Blume–Capel model on the hexagonal lattice of chains, with J₁, J₂, J₄, h and D

The infinite hexagonal lattice of chains consists of the integer points (x, y, z), with metric R² = 3x² + 3xy + 3y² + 2z². Each site has a spin S = 0 or ±1, and H = Σ J SᵢSⱼ + Σ D Sᵢ² − Σ h Sᵢ, counting each pair once, with couplings labelled by symmetry class.

class | R² | example | pairs per site
1 | 2 | (0,0,0) to (0,0,1) | 1
2 | 3 | (0,0,0) to (1,0,0) | 3
4 | 8 | (0,0,0) to (0,0,2) | 1

Bound the ground-state energy per site, E₀, for (J₁, J₂, J₄, h, D) = (4, 3, −1, 21, 3), (20, 16, 1, 45, 18), (4, 3, −1, 2, 6) and (3, 2, 1, 5, 5).

With spatial averages M = ⟨S⟩, Q = ⟨S²⟩ and C = ⟨SᵢSⱼ⟩, the energy per site is E = J₁C₁ + 3J₂C₂ + J₄C₄ − hM + DQ. An inequality that holds in every state of a small cluster can be averaged over all the cluster's symmetry images. That makes it a linear constraint on these moments in any configuration, periodic or not. Below, a, b, c, … are the values on a cluster's sites, in order, and brackets give the classes of their pairs. Each step adds a constraint that the last optimum violates, and minimizes E again. The steps were picked from a wider search, with the final certificate known.

For (4, 3, −1, 21, 3), E = −21M + 3Q + 4C₁ + 9C₂ − C₄. Term by term, E ≥ −35 at the moments (M, Q, C₁, C₂, C₄) = (1, 0, −1, −1, 1).
On the site a (0,0,0), the integer N = a has ⟨N⟩ = M and ⟨N²⟩ = Q, so N(N−1) ≥ 0 gives L₁ = −M + Q ≥ 0. It was −1 at the last optimum; now linear programming gives E ≥ −32 at (1, 1, −1, −1, 1).
On (0,0,0), (1,0,0) [in class 2], (a+b−1)(a+b−2) ≥ 0 gives L₂ = 1 − 3M + Q + C₂ ≥ 0. It was −2; now E ≥ −18 at (1/3, 1, −1, −1, 1).
On (0,0,0), (0,0,1) [in class 1], (a+b)(a+b−1) ≥ 0 gives L₃ = −M + Q + C₁ ≥ 0. It was −1/3; now E ≥ −50/3 at (1/3, 1, −2/3, −1, 1).
On the sites of L₂, (a+b)(a+b−1) ≥ 0 gives L₄ = −M + Q + C₂ ≥ 0. It was −1/3; now E ≥ −15 at (1/2, 1, −1/2, −1/2, 1).
On the sites of L₂, −a − b + ab ≥ −1 in all 3² states, so L₅ = 1 − 2M + C₂ ≥ 0. It was −1/2; now E ≥ −11 at (0, 1, −1, −1, 1).
On the equilateral triangle a (0,0,0), b (1,0,0), c (0,1,0) [all pairs in class 2], (a+b+c)(a+b+c−1) ≥ 0 gives L₆ = −M + Q + 2C₂ ≥ 0. It was −1; now E ≥ −32/3 at (1/3, 1, −2/3, −1/3, 1).
On the sites of L₃, −a − b + ab ≥ −1 in all 3² states, so L₇ = 1 − 2M + C₁ ≥ 0. It was −1/3; now E ≥ −10 at (1/2, 1/2, 0, 0, 1).
On the sites of L₆, (a+b+c−1)(a+b+c−2) ≥ 0 gives L₈ = 2 − 9M + 3Q + 6C₂ ≥ 0. It was −1; now E ≥ −28/3 at (1/3, 1, −1/3, −1/3, 1).
The certificate is E + 28/3 = 3L₅ + L₆ + 4L₇ + (2/3)L₈ + (1 − C₄), in which no term is negative. From above, a search of periodic cells suggests S = −1 where 2x − 2y + 3z ≡ 0, 1 mod 6; otherwise S = +1 (6-site cell). Per cell SᵢSⱼ sums to −2 over 6, −6 over 18 and 6 over 6 pairs, which matches the optimum, so E₀ = −28/3.
Relative to the ordering energy (a uniformly random configuration’s energy minus this one’s), 2 + 28/3 = 34/3, the gap went 226%, 200%, 76%, 65%, 50%, 15%, 12%, 5.9%, 0, and dropping one constraint reopens it to 1.5% (L₆), 12% (L₇) or 5.9% (L₈). Dropping just L₅ costs nothing. For general couplings the multipliers are 3J₂ − 2D on L₅, (2J₁ + 6J₂ − h − D)/2 on L₆, J₁ on L₇, (h + 3D − 2J₁ − 6J₂)/6 on L₈ and −J₄ on (1 − C₄). Varying h alone, the proof holds for 17 ≤ h ≤ 23.

For (20, 16, 1, 45, 18), E = −45M + 18Q + 20C₁ + 48C₂ + C₄. With L₁ to L₈, E ≥ −27 at (0, 1, −1, −1/2, −1).
On the sites of L₆, ab + ac + bc ≥ −1 in all 3³ states, so L₉ = 1 + 3C₂ ≥ 0. It was −1/2; now E ≥ −137/6 at (1/6, 5/6, −2/3, −1/3, −1).
On (0,0,0), (0,0,2) [in class 4], (a+b)(a+b−1) ≥ 0 gives L₁₀ = −M + Q + C₄ ≥ 0. It was −1/3; now E ≥ −45/2 at (1/6, 5/6, −2/3, −1/3, −2/3).
On (0,0,0), (0,0,1), (0,0,2) [ab, bc in class 1; ac in 4], −a − 2b − c + 2b² + 2ab + ac + 2bc ≥ −1 in all 3³ states, so L₁₁ = 1 − 4M + 2Q + 4C₁ + C₄ ≥ 0. It was −4/3; now E ≥ −127/6 at (1/6, 5/6, −2/3, −1/3, 2/3).
The certificate is E + 127/6 = (7/2)L₃ + (25/2)L₆ + (25/2)L₇ + (23/3)L₉ + L₁₁. Take S = 0 where 4x − 4y + 3z ≡ 0, 2 mod 12; S = −1 for 1, 6, 7, 8; otherwise S = +1 (12-site cell). Per cell SᵢSⱼ sums to −8 over 12, −12 over 36 and 8 over 12 pairs, which matches the optimum, so E₀ = −127/6.
Relative to the ordering energy, 12 + 127/6 = 199/6, the gap went 18%, 5.0%, 4.0%, 0, and dropping one constraint reopens it to 1.2% (L₃), 6.3% (L₆), 13% (L₇), 12% (L₉) or 4.0% (L₁₁). As C₁ = −2/3 + L₃ − L₆ + (2/3)L₉, any configuration within ε of E₀ has −2/3 − (2/25)ε ≤ C₁ ≤ −2/3 + (2/7)ε.

For (4, 3, −1, 2, 6), E = −2M + 6Q + 4C₁ + 9C₂ − C₄. With L₁ to L₁₁, E ≥ −6 at (−1, 0, −1, −1/3, 1).
On the sites of L₃, (a+b)(a+b+1) ≥ 0 gives L₁₂ = M + Q + C₁ ≥ 0. It was −2; now E ≥ −8/3 at (0, 2/3, −2/3, −1/3, 1).
On the sites of L₁₀, (a−b)(a−b−1) ≥ 0 gives L₁₃ = Q − C₄ ≥ 0. It was −1/3; now E ≥ −7/3 at (0, 2/3, −2/3, −1/3, 2/3).
The certificate is E + 7/3 = (5/2)L₃ + L₆ + (7/3)L₉ + (3/2)L₁₂ + L₁₃. Take S = −1 where 2x − 2y + 3z ≡ 0, 1 mod 6; S = +1 for 3, 4; otherwise S = 0 (6-site cell). Per cell SᵢSⱼ sums to −4 over 6, −6 over 18 and 4 over 6 pairs, which matches the optimum, so E₀ = −7/3.
Relative to the ordering energy, 4 + 7/3 = 19/3, the gap went 58%, 5.3%, 0, and dropping one constraint reopens it to 2.9% (L₃), 5.3% (L₆), 18% (L₉), 42% (L₁₂) or 5.3% (L₁₃). The simpler choice of S = −1 where y + z ≡ 0 mod 2; otherwise S = +1 (2-site cell) has moments (0, 1, −1, −1/3, 1), so the certificate's nonzero term is L₆ = 1/3, and it lies 1/3 above the lower bound.

For (3, 2, 1, 5, 5), E = −5M + 5Q + 3C₁ + 6C₂ + C₄. With L₁ to L₁₃, E ≥ −11/15 at (−1/10, 17/30, −7/15, −1/3, −2/3).
On the sites of L₁₁, (a+b+c)(a+b+c−1) ≥ 0 gives L₁₄ = −3M + 3Q + 4C₁ + 2C₄ ≥ 0. It was −6/5; now E ≥ −1/3 at (0, 2/3, −2/3, −1/3, 1/3).
On the sites of L₁₁, (a+2b+c)(a+2b+c−1) ≥ 0 gives L₁₅ = −2M + 3Q + 4C₁ + C₄ ≥ 0. It was −1/3; now E ≥ −2/9 at (1/9, 7/9, −5/9, −1/3, 1/9).
On the straight row a (0,0,−1), b (0,0,0), c (0,0,1), d (0,0,2), e (0,0,3), add these lines, whose means follow the arrows:
  −(a + e) − 2(b + c + d) → −8M
  2(b² + c² + d²) → 6Q
  4(bc + cd) + 2(ab + de) → 12C₁
  2bd + ac + ce → 4C₄
Over 3⁵ states the least sum is −2, so L₁₆ = 1 − 4M + 3Q + 6C₁ + 2C₄ ≥ 0. It was −2/9; now E ≥ −1/5 at (1/5, 3/5, −2/5, −1/5, 1/5).
The certificate is E + 1/5 = (1/5)L₃ + 3L₆ + (1/5)L₁₄ + (1/5)L₁₅ + (1/5)L₁₆. Take S = −1 where x + 2y − z ≡ 0 mod 5; S = +1 for 1, 4; otherwise S = 0 (5-site cell). Per cell SᵢSⱼ sums to −2 over 5, −3 over 15 and 1 over 5 pairs, which matches the optimum, so E₀ = −1/5.
Relative to the ordering energy, 10/3 + 1/5 = 53/15, the gap went 15%, 3.8%, 0.63%, 0, and dropping one constraint reopens it to 27% (L₆), 2.4% (L₁₄), 1.4% (L₁₅) or 0.63% (L₁₆). Dropping just L₃ costs nothing. For general couplings the multipliers are (6h + 2D − 3J₁ − 12J₂ − 6J₄)/5 on L₃, 3J₂/2 on L₆, (8J₄ + 2h + 4D − 6J₁ − 9J₂)/10 on L₁₄, (2J₁ + 3J₂ − J₄ − 4h + 2D)/5 on L₁₅ and (2J₁ + 3J₂ − J₄ + h − 3D)/5 on L₁₆. Varying h alone, the proof holds for 29/6 ≤ h ≤ 21/4.

The searches whose results were kept took 0.5 s.